Ground state of a quantum graph with two independent loops and two Dirichlet ends

The wires are CD, CF, GJ, IK, EO, IO of length 1; AB, BC, BE, CK, EG, GH, HI, HK of length 2. On each, the Hamiltonian is −d²/dx². At an end marked O, ψ = 0. At the vertices A to K, ψ is continuous and its outgoing slopes add up to zero. Bound the lowest level λ₁.

Bounds are rounded outwards (lower ones down, upper ones up), and the tabulated energies are rounded up. Gaps come from the printed bounds.

The total length is 22, and cutting AB, CD, CF or GJ would isolate a part from O, so rearrangement onto an interval with one free end gives λ₁ ≥ π²/1936 ≥ 0.00509.

The torsion function w solves −w″ = 1. Its vertex values, named after the vertices, obey Σ(own − neighbour's)/ℓ = Σℓ/2, summed over a vertex's wires, of lengths ℓ:

A − B = 2
−A + 3B − C − E = 6
−B + 6C − 2D − 2F − K = 6
−2C + 2D = 1
−B + 4E − G = 5
−2C + 2F = 1
−E + 4G − H − 2J = 5
−G + 3H − I − K = 6
−H + 5I − 2K = 4
−2G + 2J = 1
−C − H − 2I + 4K = 5

So (A, B, C, D, E, F, G, H, I, J, K) = (805, 733, 802, 820, 376, 820, 591, 590, 380, 609, 583)/36.

wire | ℓ | w, with x from the first end | maximum | ∫w | ∫w²
AB | 2 | 805/36 − x²/2 | 805/36 at A | 781/18 | 942.01
BC | 2 | 733/36 + 47x/24 − x²/2 | 22.28 at x = 47/24 | 1559/36 | 938.34
BE | 2 | 733/36 − 95x/24 − x²/2 | 733/36 at B | 1133/36 | 511.68
CD | 1 | 401/18 + x − x²/2 | 205/9 at D | 407/18 | 511.28
CF | 1 | 401/18 + x − x²/2 | 205/9 at F | 407/18 | 511.28
CK | 2 | 401/18 − 49x/24 − x²/2 | 401/18 at C | 1409/36 | 772.14
EG | 2 | 94/9 + 287x/72 − x²/2 | 197/12 at G | 991/36 | 384.88
GH | 2 | 197/12 + 71x/72 − x²/2 | 16.90 at x = 71/72 | 1205/36 | 560.24
GJ | 1 | 197/12 + x − x²/2 | 203/12 at J | 67/4 | 280.58
HI | 2 | 295/18 − 23x/12 − x²/2 | 295/18 at H | 497/18 | 386.90
HK | 2 | 295/18 + 65x/72 − x²/2 | 16.80 at x = 65/72 | 133/4 | 552.83
IK | 1 | 95/9 + 221x/36 − x²/2 | 583/36 at K | 323/24 | 183.78
EO | 1 | 94/9 − 179x/18 − x²/2 | 94/9 at E | 191/36 | 37.24
IO | 1 | 95/9 − 181x/18 − x²/2 | 95/9 at I | 193/36 | 38.03

For a positive function, the least value of −w″/w is a lower bound (Barta), so λ₁ ≥ 1/max w ≥ 0.04390. As a trial state, w gives λ₁ ≤ ∫w/∫w² ≈ 365.26/6611.2, at most 0.05525.

A bound on λ₂ comes from the trace of the Green function. Between vertices it is the inverse R of the conductance matrix, and 36R has the lower triangle

A: 143
B: 71 71
C: 47 47 77
D: 47 47 77 113
E: 23 23 17 17 29
F: 47 47 77 77 17 113
G: 21 21 21 21 21 21 63
H: 19 19 25 25 13 25 33 53
I: 13 13 19 19 7 19 15 23 29
J: 21 21 21 21 21 21 63 33 15 99
K: 23 23 35 35 11 35 21 31 25 21 47

Setting ψ = 0 at all vertices lowers no level, and reduces Σ1/λₙ by T = Σℓ(Rᵤᵤ + Rᵤᵥ + Rᵥᵥ)/3 = (570 + 390 + 246 + 267 + 267 + 318 + 226 + 298 + 225 + 210 + 262 + 101 + 29 + 29)/108 = 191/6. It leaves the lowest levels π²/4 and π²/4. So 1/λ₁ ≤ T + 4/π², or λ₁ ≥ 0.03101, and 1/λ₂ ≤ T + 8/π² − 1/0.05525, or λ₂ ≥ 0.0687.

With more digits, the energy of w is 365.264/6611.23 ≈ 0.055249, and its variance is 22/6611.23 − 0.055249² ≈ 0.00027522. Temple's bound is 0.055249 − 0.00027522/(0.0687 − 0.055249), so λ₁ ≥ 0.03478, no better than Barta's 0.04390. Each further step solves −v″ = w and replaces w by v. The table gives its energy and variance, and Temple's bound both with λ₂ ≥ 0.0687 and with λ₂ ≥ 0.176, which an exact count of levels proves.

step | upper | variance | lower, with 0.0687 | with 0.176 | smaller gap/upper | time so far
1 | 0.0552491 | 0.00027522 | 0.03478 | 0.05296 | 4.1% | <1 ms
2 | 0.054631 | 6.81×10⁻⁶ | 0.054146 | 0.054574 | 0.10% | 2 ms
3 | 0.05458261 | 6.11×10⁻⁷ | 0.0545393 | 0.0545775 | 0.0094% | 4 ms
4 | 0.054578117 | 5.772×10⁻⁸ | 0.05457402 | 0.05457764 | 0.00087% | 6 ms